Ising model on the centred rectangular lattice, with J₁, J₂, J₃, J₄, J₅ and J₇

The infinite centred rectangular lattice consists of the integer points (x, y) with x + y even, with metric R² = x² + 2y². Each site has a spin σ = ±1, and H = Σ J σᵢσⱼ, counting each pair once, with couplings labelled by symmetry class.

class | R² | example | pairs per site
1 | 3 | (0,0) to (1,1) | 2
2 | 4 | (0,0) to (2,0) | 1
3 | 8 | (0,0) to (0,2) | 1
4 | 11 | (0,0) to (3,1) | 2
5 | 12 | (0,0) to (2,2) | 2
7 | 19 | (0,0) to (1,3) | 2

Bound the ground-state energy per site, E₀, for (J₁, J₂, J₃, J₄, J₅, J₇) = (3, 3, −3, 2, 3, −3), (10, 4, 9, −8, 9, 4), (4, 3, 3, 1, 3, −4) and (4, 1, 3, 1, 1, −1).

With spatial averages C = ⟨σᵢσⱼ⟩, the energy per site is E = 2J₁C₁ + J₂C₂ + J₃C₃ + 2J₄C₄ + 2J₅C₅ + 2J₇C₇. An inequality that holds in every state of a small cluster can be averaged over all the cluster's symmetry images. That makes it a linear constraint on these moments in any configuration, periodic or not. Below, a, b, c, … are the values on a cluster's sites, in order, and brackets give the classes of their pairs. Each step adds a constraint that the last optimum violates, and minimizes E again. The steps were picked from a wider search, with the final certificate known.

For (3, 3, −3, 2, 3, −3), E = 6C₁ + 3C₂ − 3C₃ + 4C₄ + 6C₅ − 6C₇. Term by term, E ≥ −28 at the moments (C₁, C₂, C₃, C₄, C₅, C₇) = (−1, −1, 1, −1, −1, 1).
On the triangle a (1,−1), b (0,0), c (3,1) [ab in class 1; bc in 4; ac in 5], ⟨(a+b+c)²⟩ = 3 + 2C₁ + 2C₄ + 2C₅ ≥ 1, as the sum is odd, so L₁ = 1 + C₁ + C₄ + C₅ ≥ 0. It was −2 at the last optimum; now linear programming gives E ≥ −20 at (−1, −1, 1, 1, −1, 1).
On the triangle a (0,−2), b (0,0), c (1,1) [bc in 1; ab in 3; ac in 7], (b+c−a)² ≥ 1 gives L₂ = 1 + C₁ − C₃ − C₇ ≥ 0. It was −2; now E ≥ −16 at (1, −1, 1, −1, −1, 1).
On (0,−2), (2,0), (1,1) [bc in 1; ab in 5; ac in 7], (a+b−c)² ≥ 1 gives L₃ = 1 − C₁ + C₅ − C₇ ≥ 0. It was −2; now E ≥ −14 at (−1, −1, −1, 1, −1, 1).
On (0,0), (2,0), (1,1) [ac, bc in 1; ab in 2], (a+b+c)² ≥ 1 gives L₄ = 1 + 2C₁ + C₂ ≥ 0. It was −2; now E ≥ −13 at (0, −1, 0, −1, 0, 1).
On (−2,0), (0,0), (1,1) [bc in 1; ab in 2; ac in 4], (a+b+c)² ≥ 1 gives L₅ = 1 + C₁ + C₂ + C₄ ≥ 0. It was −1; now E ≥ −12 at (0, −1, 1, 0, −1, 0).
The certificate is E + 12 = 3L₁ + 3L₂ + 3L₃ + L₄ + L₅ + (1 + C₂), in which no term is negative. From above, a search of periodic cells suggests σ = −1 only where x ≡ 0, 1 mod 4 (4-site cell). Per cell 4 of 8, 4 of 4, 0 of 4, 4 of 8, 8 of 8 and 4 of 8 pairs are antiparallel, which matches the optimum, so E₀ = −12.
Relative to the ordering energy (a uniformly random configuration’s energy minus this one’s), 12, the gap went 133%, 67%, 33%, 17%, 8.3%, 0, and dropping one constraint reopens it to 33% (L₁), 28% (L₂), 33% (L₃), 17% (L₄) or 8.3% (L₅). For general couplings the multipliers are 2J₅ + 2J₇ − J₃ on L₁, −J₃ on L₂, J₃ − 2J₇ on L₃, J₁ + J₃ − J₄ − J₇ on L₄, J₃ + 2J₄ − 2J₅ − 2J₇ on L₅ and J₂ + 2J₅ + 3J₇ − J₁ − 2J₃ − J₄ on (1 + C₂). Varying J₄ alone, the proof holds for 3/2 ≤ J₄ ≤ 3. Above 3 the structure is beaten by σ = −1 only where x ≡ 0, 1, 2 mod 6 (6-site cell), with moments (1/3, −1/3, 1, −1, −1/3, 1/3).

For (10, 4, 9, −8, 9, 4), E = 20C₁ + 4C₂ + 9C₃ − 16C₄ + 18C₅ + 8C₇. With L₁ to L₅, E ≥ −67 at (−1, 1, −1, 1, −1, −1).
On (0,0), (1,1), (2,2) [ab, bc in 1; ac in 5], (a+b+c)² ≥ 1 gives L₆ = 1 + 2C₁ + C₅ ≥ 0. It was −2; now E ≥ −55 at (0, −1, −1, 1, −1, −1).
On (0,0), (3,1), (0,2) [ac in 3; ab, bc in 4], (a−b+c)² ≥ 1 gives L₇ = 1 + C₃ − 2C₄ ≥ 0. It was −2; now E ≥ −39 at (0, −1, −1, 0, −1, −1).
On the sites of L₃, (a+b+c)² ≥ 1 gives L₈ = 1 + C₁ + C₅ + C₇ ≥ 0. It was −1; now E ≥ −31 at (0, −1, −1, 0, −1, 0).
On (0,0), (2,0), (0,2) [ab in 2; ac in 3; bc in 5], (a+b+c)² ≥ 1 gives L₉ = 1 + C₂ + C₃ + C₅ ≥ 0. It was −2; now E ≥ −29 at (0, −1, 1, 1, −1, 0).
On (0,0), (3,1), (1,3) [ab in 4; bc in 5; ac in 7], (b+c−a)² ≥ 1 gives L₁₀ = 1 − C₄ + C₅ − C₇ ≥ 0. It was −1; now E ≥ −133/5 at (−1/5, −3/5, 1/5, 3/5, −3/5, −1/5).
On a (0,0), b (2,0), c (−1,1), d (0,2), e (2,2) [ac, cd in 1; ab, de in 2; ad, be in 3; bc, ce in 4; ae, bd in 5], ⟨(a+b−c+d+e)²⟩ = 5 − 4C₁ + 4C₂ + 4C₃ − 4C₄ + 4C₅ ≥ 1, so L₁₁ = 1 − C₁ + C₂ + C₃ − C₄ + C₅ ≥ 0. It was −2/5; now E ≥ −51/2 at (−1/4, −1/2, 1/2, 3/4, −1/2, −1/4).
The certificate is E + 51/2 = (5/4)L₄ + (23/4)L₆ + (25/4)L₇ + (35/4)L₈ + (3/4)L₁₀ + (11/4)L₁₁. Take σ = −1 only where x + 3y ≡ 0, 2, 6, 12 mod 16 (8-site cell). Per cell 10 of 16, 6 of 8, 2 of 8, 2 of 16, 12 of 16 and 10 of 16 pairs are antiparallel, which matches the optimum, so E₀ = −51/2.
Relative to the ordering energy, 51/2, the gap went 163%, 116%, 53%, 22%, 14%, 4.3%, 0, and dropping one constraint reopens it to 3.3% (L₄), 14% (L₆), 47% (L₇), 29% (L₈), 1.2% (L₁₀) or 4.3% (L₁₁). As C₁ = −1/4 + (1/8)L₄ + (3/8)L₆ + (1/8)L₇ − (1/8)L₈ − (1/8)L₁₀ − (1/8)L₁₁, any configuration within ε of E₀ has −1/4 − (1/6)ε ≤ C₁ ≤ −1/4 + (1/10)ε.

For (4, 3, 3, 1, 3, −4), E = 8C₁ + 3C₂ + 3C₃ + 2C₄ + 6C₅ − 8C₇. With L₁ to L₁₁, E ≥ −16 at (−1/2, 0, −1, −1/2, 0, 1).
On (0,0), (2,0), (1,3) [ab in 2; ac, bc in 7], (a+b−c)² ≥ 1 gives L₁₂ = 1 + C₂ − 2C₇ ≥ 0. It was −1; now E ≥ −40/3 at (−1/3, 1, −1, −1/3, −1/3, 1).
On the sites of L₂, (a+b−c)² ≥ 1 gives L₁₃ = 1 − C₁ + C₃ − C₇ ≥ 0. It was −2/3; now E ≥ −12 at (−1, 1, −1, −1, 1, 1).
On (0,0), (1,1), (0,2) [ab, bc in 1; ac in 3], (a+b+c)² ≥ 1 gives L₁₄ = 1 + 2C₁ + C₃ ≥ 0. It was −2; now E ≥ −58/5 at (−1/5, 1/5, −3/5, −1/5, −3/5, 3/5).
On a (1,−1), b (0,0), c (2,0), d (0,2), e (2,2) [ab, ac in 1; bc, de in 2; bd, ce in 3; be, cd in 5; ad, ae in 7], ⟨(b+c+d+e−a)²⟩ = 5 − 4C₁ + 4C₂ + 4C₃ + 4C₅ − 4C₇ ≥ 1, so L₁₅ = 1 − C₁ + C₂ + C₃ + C₅ − C₇ ≥ 0. It was −2/5; now E ≥ −23/2 at (−1/4, 1/2, −1/2, −1/4, −1/2, 3/4).
The certificate is E + 23/2 = 2L₁ + (15/4)L₆ + (11/4)L₁₂ + (9/4)L₁₃ + (1/2)L₁₄ + (1/4)L₁₅. Take σ = −1 only where 3x − y ≡ 0, 2, 6, 12 mod 16 (8-site cell). Per cell 10 of 16, 2 of 8, 6 of 8, 10 of 16, 12 of 16 and 2 of 16 pairs are antiparallel, which matches the optimum, so E₀ = −23/2.
Relative to the ordering energy, 23/2, the gap went 39%, 16%, 4.3%, 0.87%, 0, and dropping one constraint reopens it to 13% (L₁), 16% (L₁₂), 4.3% (L₁₄) or 0.87% (L₁₅). Dropping just L₆ or L₁₃ costs nothing. The simpler choice of σ = −1 only where y ≡ 0 mod 3 (3-site cell) has moments (−1/3, 1, −1/3, −1/3, −1/3, 1), so the certificate's nonzero term is L₁₅ = 2/3, and it lies (1/4)·(2/3) = 1/6 above the lower bound.

For (4, 1, 3, 1, 1, −1), E = 8C₁ + C₂ + 3C₃ + 2C₄ + 2C₅ − 2C₇. With L₁ to L₁₅, E ≥ −6 at (−1/2, 0, 0, −1/2, 0, 1/2).
The certificate is E + 6 = 2L₁ + L₁₂ + 3L₁₄. Take σ = −1 only where y ≡ 0 mod 3 (3-site cell). Per cell 4 of 6, 0 of 3, 2 of 3, 4 of 6, 4 of 6 and 0 of 6 pairs are antiparallel, and the moments are (−1/3, 1, −1/3, −1/3, −1/3, 1), so E₀ = −6.
Relative to the ordering energy, 6, dropping one constraint reopens the gap to 25% (L₁), 17% (L₁₂) or 100% (L₁₄). The simpler choice of σ = −1 only where x ≡ 0 mod 2 (2-site cell) has moments (−1, 1, 1, −1, 1, −1), so the certificate's nonzero term is L₁₂ = 4, and it lies 4 above the lower bound.

The searches whose results were kept took 0.6 s.